Sharing the kinetic energy among the terms of the potential 10√r + 0.5r² + r³ in four dimensions

In the continuum in four dimensions, H = −∇² + V(r) (ħ = 1, mass ½), with V(r) = 10√r + 0.5r² + r³. Bound the lowest level E for ℓ = 0, ℓ = 2 and ℓ = 4 by splitting H into three one-term problems. Errors, in brackets, are relative to the kinetic energy.

Bounds are rounded outwards (lower ones down, upper ones up), and the scaled levels ε are rounded down. Errors come from the printed numbers.

Give each term a share x of T = −∇². The lowest level of a sum is at least the sum of the lowest levels, which by scaling are 10^(4/5) x^(1/5) ε for 10√r, √0.5 √x ε for 0.5r² and x^(3/5) ε for r³. Each ε is the level for coefficients of unit size. It depends on λ, where the centrifugal term is (λ² − ¼)/r². For r², ε = 2 + 2λ. Validated node counts bound ε from below in the other cases. The best shares make ⟨T⟩ equal in the pieces' own ground states. Next, λ²/r² can have its own shares y, so that a piece's kinetic part is proportional to x(−d²/dr² − 1/(4r²)) + yλ²/r², and its own λ is λ√(y/x). The best y make the pieces agree on ⟨1/r²⟩ too. Moments are uncertified, as is a piece's slack, which is its energy in the true state minus its lowest level. Errors are measured from the middle of the true level's interval.

For ℓ = 0, λ = 1, and the true level has 15.167689 < E < 15.167690, ⟨T⟩ ≈ 4.36 and ⟨1/r²⟩ ≈ 2.26. With ε = 2.08626, 4 and 4.78991, equal shares give 10.567 + 1.633 + 2.478, or E ≥ 14.67 (11%), and ⟨T⟩ ≈ 6.34, 2.45 and 4.46. Shares 0.536, 0.106 and 0.358 give 11.61987 + 0.92087 + 2.58617, or E ≥ 15.126 (0.96%), with ⟨T⟩ ≈ 4.34, 4.34 and 4.33, and ⟨1/r²⟩ ≈ 2.40, 2.17 and 2.07. With both kinds of share:
term | x | y | own λ | ε | level | ⟨1/r²⟩ | share of slack
10√r | 0.46 | 0.6024 | 1.1444 | 2.15138 | 11.6217 | 2.26 | 54%
0.5r² | 0.12 | 0.0976 | 0.90185 | 3.80369 | 0.9317 | 2.26 | 2%
r³ | 0.42 | 0.3 | 0.84515 | 4.36791 | 2.5955 | 2.26 | 44%
This sums to E ≥ 15.148 (0.45%), so y removes 53% of the error. The radial function exp(−½(r/b)²) has ⟨H⟩ ≈ 2/b² + 11.330031√b + b² + 3.323351b³. At b = 0.678 that is 4.350815 + 9.329233 + 0.459684 + 1.035775, so E ≤ 15.1756 (0.18%). The radial function exp(−½(r/b)^1.9) has ⟨H⟩ ≈ 1.807005/b² + 11.600917√b + 1.107967b² + 3.902751b³. At b = 0.644 that is 4.357001 + 9.309691 + 0.459514 + 1.042386, so E ≤ 15.16860 (0.021%).

For ℓ = 2, λ = 3, and the true level has 23.686821 < E < 23.686822, ⟨T⟩ ≈ 8.26 and ⟨1/r²⟩ ≈ 0.690. With ε = 2.81186, 8 and 10.6924, equal shares give 14.242 + 3.266 + 5.531, or E ≥ 23.03 (8.0%), and ⟨T⟩ ≈ 8.55, 4.90 and 9.96. Shares 0.349, 0.118 and 0.533 give 14.3734 + 1.9432 + 7.3301, or E ≥ 23.646 (0.49%), with ⟨T⟩ ≈ 8.24, 8.23 and 8.25, and ⟨1/r²⟩ ≈ 0.723, 0.686 and 0.670. With both kinds of share:
term | x | y | own λ | ε | level | ⟨1/r²⟩
10√r | 0.25 | 0.381 | 3.7035 | 3.00963 | 14.39134 | 0.691
0.5r² | 0.12 | 0.116 | 2.9496 | 7.89915 | 1.93489 | 0.692
r³ | 0.63 | 0.503 | 2.6806 | 9.702 | 7.35302 | 0.690
This sums to E ≥ 23.6792 (0.092%), so y removes 81% of the error. The radial function r² exp(−½(r/b)²) has ⟨H⟩ ≈ 4/b² + 13.808475√b + 2b² + 8.723796b³. At b = 0.696 that is 8.257366 + 11.519943 + 0.968832 + 2.941259, so E ≤ 23.68740 (0.0070%).

For ℓ = 4, λ = 5, and the true level has 31.94654 < E < 31.94655, ⟨T⟩ ≈ 12.5 and ⟨1/r²⟩ ≈ 0.414. With ε = 3.33036, 12 and 17.2122, equal shares give 16.87 + 4.90 + 8.90, or E ≥ 30.6 (11%), and ⟨T⟩ ≈ 10.1, 7.35 and 16.0. Shares 0.257, 0.116 and 0.627 give 16.0132 + 2.8900 + 13.0076, or E ≥ 31.910 (0.29%), with ⟨T⟩ ≈ 12.5, 12.5 and 12.4, and ⟨1/r²⟩ ≈ 0.430, 0.415 and 0.408. With both kinds of share:
term | x | y | own λ | ε | level | ⟨1/r²⟩
10√r | 0.17 | 0.276 | 6.3709 | 3.62556 | 16.04962 | 0.414
0.5r² | 0.11 | 0.117 | 5.1566 | 12.3132 | 2.88770 | 0.413
r³ | 0.72 | 0.607 | 4.5909 | 15.8384 | 13.00501 | 0.414
This sums to E ≥ 31.9423 (0.034%), so y removes 88% of the error. The radial function r⁴ exp(−½(r/b)^2.1) has ⟨H⟩ ≈ 6.8742/b² + 14.90174√b + 2.61944b² + 12.68964b³. At b = 0.743 that is 12.45216 + 12.84492 + 1.44606 + 5.20494, so E ≤ 31.9481 (0.012%).